Effective mass along ∇z from the ground state's density, in a tetragonal lattice with space group P4/mbm

In the infinite continuum, H = −∇² + (∇²√ρ)/√ρ has ground state √ρ, where

ρ = 1 − 0.35 C₁ − 0.35 C₂
C₁ = cos z
C₂ = sin 2x sin y cos z − sin x sin 2y cos z

The coordinates are the phases of the reciprocal basis vectors, in which ∇² = ∂x² + ∂y² + 0.75∂z². For small k along ∇z the lowest band is φ|k|². Bound φ = m/m*, which is also a mean-field condensate's superfluid fraction at this density.

Bounds are rounded outwards (lower ones down, upper ones up). Percentages come from the printed numbers.

For periodic u, the state √ρ exp(iκ(z + u)) has energy κ²J, where J = ⟨ρ|∇(z + u)|²⟩ is a mean over the cell. The best u is exact to order κ², so φ = min J/0.75. Subdividing the cell proves 0.11 ≤ ρ ≤ 1.89, so φ ≥ 0.11. By Cauchy–Schwarz, any conserved current also gives a lower bound. A uniform one gives φ ≥ 1/⟨1/ρ⟩ ≥ 0.87, and straight streamlines (Leggett) the mean of each line's harmonic mean, φ ≥ 0.89. At fixed z, ρ averages to 1 − 0.35 cos z, so the best u(z) gives the harmonic mean of that, φ ≤ 0.937.

Any u has a residual r = ∇·ρ∇(z + u), and correcting it would lower J by exactly ⟨r (−∇·ρ∇)⁻¹ r⟩. Replacing ρ there by its extremes puts the minimum between J − R/0.11 and J − R/1.89, where R = ⟨r (−∇²)⁻¹ r⟩. These ten waves are needed, with −∇²f = tf:

wave | t | mean square
f₁ = sin z | 0.75 | 1/2
f₂ = sin 2x sin y sin z − sin x sin 2y sin z | 5.75 | 1/4
f₃ = sin 2z | 3 | 1/2
f₄ = cos x cos y sin 2z | 5 | 1/8
f₅ = cos 2x sin 2z + cos 2y sin 2z | 7 | 1/2
f₆ = sin 2x sin y sin 2z − sin x sin 2y sin 2z | 8 | 1/4
f₇ = cos 3x cos y sin 2z + cos x cos 3y sin 2z | 13 | 1/4
f₈ = cos 4x sin 2z + cos 4y sin 2z | 19 | 1/2
f₉ = cos 3x cos 3y sin 2z | 21 | 1/8
f₁₀ = cos 4x cos 2y sin 2z + cos 2x cos 4y sin 2z | 23 | 1/4

∇z·∇C₁ = −0.75 f₁ and ∇z·∇C₂ = −0.75 f₂. So u = 0 has r = 0.2625 f₁ + 0.2625 f₂ and R = 0.2625²×(1/2)/0.75 + 0.2625²×(1/4)/5.75 ≈ 0.04893, giving 0.406 ≤ φ ≤ 0.966, which gains nothing from below. Next vary u in f₁ and f₂.

−∇·(C₁∇f₁) = (3/4) f₃
−∇·(C₂∇f₁) = (3/4) f₆
−∇·(C₁∇f₂) = (13/4) f₆
−∇·(C₂∇f₂) = (3/8) f₃ − (5/8) f₄ − (7/16) f₅ + (13/8) f₇ − (19/16) f₈ − (21/8) f₉ + (23/16) f₁₀

With coefficients c₁ and c₂, J = 0.75 − 0.2625 c₁ − 0.13125 c₂ + 0.375 c₁² + 1.4375 c₂². Near its minimum, u = 0.35 f₁ + 0.05 f₂ has J ≈ 0.7011 and
r = −0.025 f₂ + 0.0984375 f₃ − 0.0109375 f₄ − 0.00765625 f₅ + 0.14875 f₆ + 0.0284375 f₇ − 0.02078125 f₈ − 0.0459375 f₉ + 0.02515625 f₁₀.
Then R ≈ 0.00239 (its largest parts being 68% from f₃, 29% from f₆ and 1.1% from f₂), so 0.905 ≤ φ ≤ 0.934. The best u has the symmetry of ∇z·∇ρ, and all such waves up to a cutoff give:

symmetrized waves in u | J/0.75 ≤ | φ ≥ | φ ≤ | width/(1 − φ) | time
6 with t ≤ 5.75 | 0.9326 | 0.9227 | 0.9320 | 13% | 1 ms
14 with t ≤ 11 | 0.9315 | 0.9295 | 0.9314 | 2.8% | 1 ms
32 with t ≤ 20 | 0.93123 | 0.93056 | 0.93119 | 0.91% | 1 ms
73 with t ≤ 36.75 | 0.931119 | 0.931058 | 0.931115 | 0.083% | 2 ms
161 with t ≤ 63.75 | 0.9311074 | 0.9310990 | 0.9311070 | 0.012% | 3 ms
355 with t ≤ 108 | 0.93110562 | 0.93110492 | 0.93110558 | 0.00096% | 8 ms

So 1.07399206 ≤ m*/m ≤ 1.07399283. Second order in ρ − 1 gives 1 − 0.04893/0.75, which is provably too high, by about 5.3% of 1 − φ. Along ∇x, φ lies in [0.9847, 0.9848], so that direction is lighter.

Changing the modulation gives:

ρ | second order | certified φ
1 − 0.175 C₁ − 0.175 C₂ | 0.9837 | [0.9834, 0.9835]
1 − 0.35 C₂ | 0.9960 | [0.9959, 0.9960]
1 − 0.35 C₁ | 0.9388 | [0.9367, 0.9368]